Cutting a 14-site piece of the square lattice into fragments: lower bounds in the Hubbard model

The sites, with one orbital each, lie on a square grid:

 1   2   3
 4   5   6
     7   8   9
        10  11  12
            13  14

The 18 nearest-neighbour bonds are 1–2–3, 4–5–6, 7–8–9, 10–11–12, 13–14, 1–4, 2–5, 3–6, 5–7, 6–8, 8–10, 9–11, 11–13 and 12–14. The Hamiltonian is H = −t Σ hᵢⱼ + U Σ nᵢ↑nᵢ↓, where hᵢⱼ = Σσ (c†ᵢσ cⱼσ + h.c.) hops along a bond. Here t = 1 and U = 6, so energies are in units of t.

We bound E₀, the lowest energy of this finite lattice model with 14 electrons, using interacting pieces of at most six sites.

Bounds are rounded outwards (lower ones down, upper ones up, after a tiny safety margin that can shift even round values), unless marked “about”. Gaps and percentages come from the printed numbers.

From above, the best determinant found, with Sᶻ = 1, gives −5.554 and a matrix-product state of bond dimension 200 gives E₀ ≤ −6.569, with a hopping energy of −11.5. For a lower bound, put xᵢ = nᵢ − 1 and qᵢ = xᵢ²/2. Since Σxᵢ = 0, the on-site terms equal 6Σqᵢ. If H is cut into pieces, E₀ is at least the sum of their lowest eigenvalues, each taken over all electron numbers N and spins S (Anderson's bound).

Start with the bonds. Each term is shared equally among those of the 18 pieces that contain it. Like pieces share a row.

piece | how many | N, S | energy ≥
−h₁₂ + 3q₁ + 2q₂ | 3 | 2, 0 | −1.1085
−h₁₄ + 3(q₁ + q₄) | 3 | 2, 0 | −1.0001
−h₂₅ + 2q₂ + (3/2)q₅ | 3 | 2, 0 | −1.3081
−h₄₅ + 3q₄ + (3/2)q₅ | 9 | 2, 0 | −1.1697

So E₀ ≥ −3×1.1085 − 3×1.0001 − 3×1.3081 − 9×1.1697 = −20.7774. The pieces' ground states disagree: ⟨q₂⟩ is 0.117 in {1, 2} but 0.150 in {2, 5} (the symmetry-averaged trial state has 0.065). Moving a little of a term to the piece where it contributes the higher energy raises the sum.

The next table tunes the shares, then adds a free-electron piece that spans the whole graph (its minimum is −Σ|one-electron levels|), and then lets overlapping pieces trade terms Sᵢ·Sⱼ, xᵢxⱼ and longer hops that cancel in the sum.

pieces | how many | sites in each | equal | tuned | free piece | trades | gap/hopping energy | seconds
bonds | 18 | 2 | −20.78 | −20.68 | −14.31 | −14.31 | 67% | 1.3
stars (a site and its neighbours) | 14 | 3–5 | −11.50 | −8.98 | −8.98 | −8.77 | 19% | 4.6
connected triples | 33 | 3 | −13.50 | −11.74 | −11.13 | −11.12 | 40% | 6.9
squares | 5 | 4 | −9.04 | −8.86 | −8.86 | −8.84 | 20% | 0.9
connected sets of four | 53 | 4 | −12.58 | −8.61 | −8.61 | −8.12 | 13% | 27
fused squares (joined in pairs where they share a bond) | 4 | 4–6 | −8.51 | −8.09 | −8.09 | −8.07 | 13% | 5.6

For the fused squares, the three steps remove 22%, 0% and 1% of the equal shares' gap. Without the free piece, the tuned bonds do worse than simply dropping U, which gives about −17.32.

Here is a whole certificate on the fused squares, with the shares from the column “tuned” rounded. A piece's slack is its mean in the trial state less its bound.

piece | copies | N, S | energy ≥ | slack
−(h₁₂ + h₁₄ + h₄₅) − 0.8(h₂₃ + h₂₅) − 0.2(h₃₆ + h₅₆) + 6(q₁ + q₄) + 6.2q₂ + 3q₃ + 3.1q₅ − 0.2q₆ | 1 | 5, 1/2 or 7, 1/2 | −2.084 | 0.238
−0.2(h₂₃ + h₂₅) − 0.8(h₃₆ + h₅₆) − (h₅₇ + h₆₈ + h₇₈) − 0.2q₂ + 3q₃ + 2.9q₅ + 6.2q₆ + 6q₇ + 3.7q₈ | 1 | 5, 1/2 or 7, 1/2 | −2.226 | 0.478
−(h₈₉ + h₈,₁₀ + h₉,₁₁ + h₁₀,₁₁) + 2.3q₈ + 6(q₉ + q₁₀) + 2.7q₁₁ | 1 | 4, 0 | −2.034 | 0.516
−(h₁₁,₁₂ + h₁₁,₁₃ + h₁₂,₁₄ + h₁₃,₁₄) + 3.3q₁₁ + 6(q₁₂ + q₁₃ + q₁₄) | 1 | 4, 0 | −1.786 | 0.328

So E₀ ≥ −2.084 − 2.226 − 2.034 − 1.786 = −8.130. The slacks add up to 1.560, which is this certificate's gap up to rounding, and 33% of that lies in the piece on {8, 9, 10, 11}. The best entry in the table of all the cuts gives −8.07 ≤ E₀ ≤ −6.569.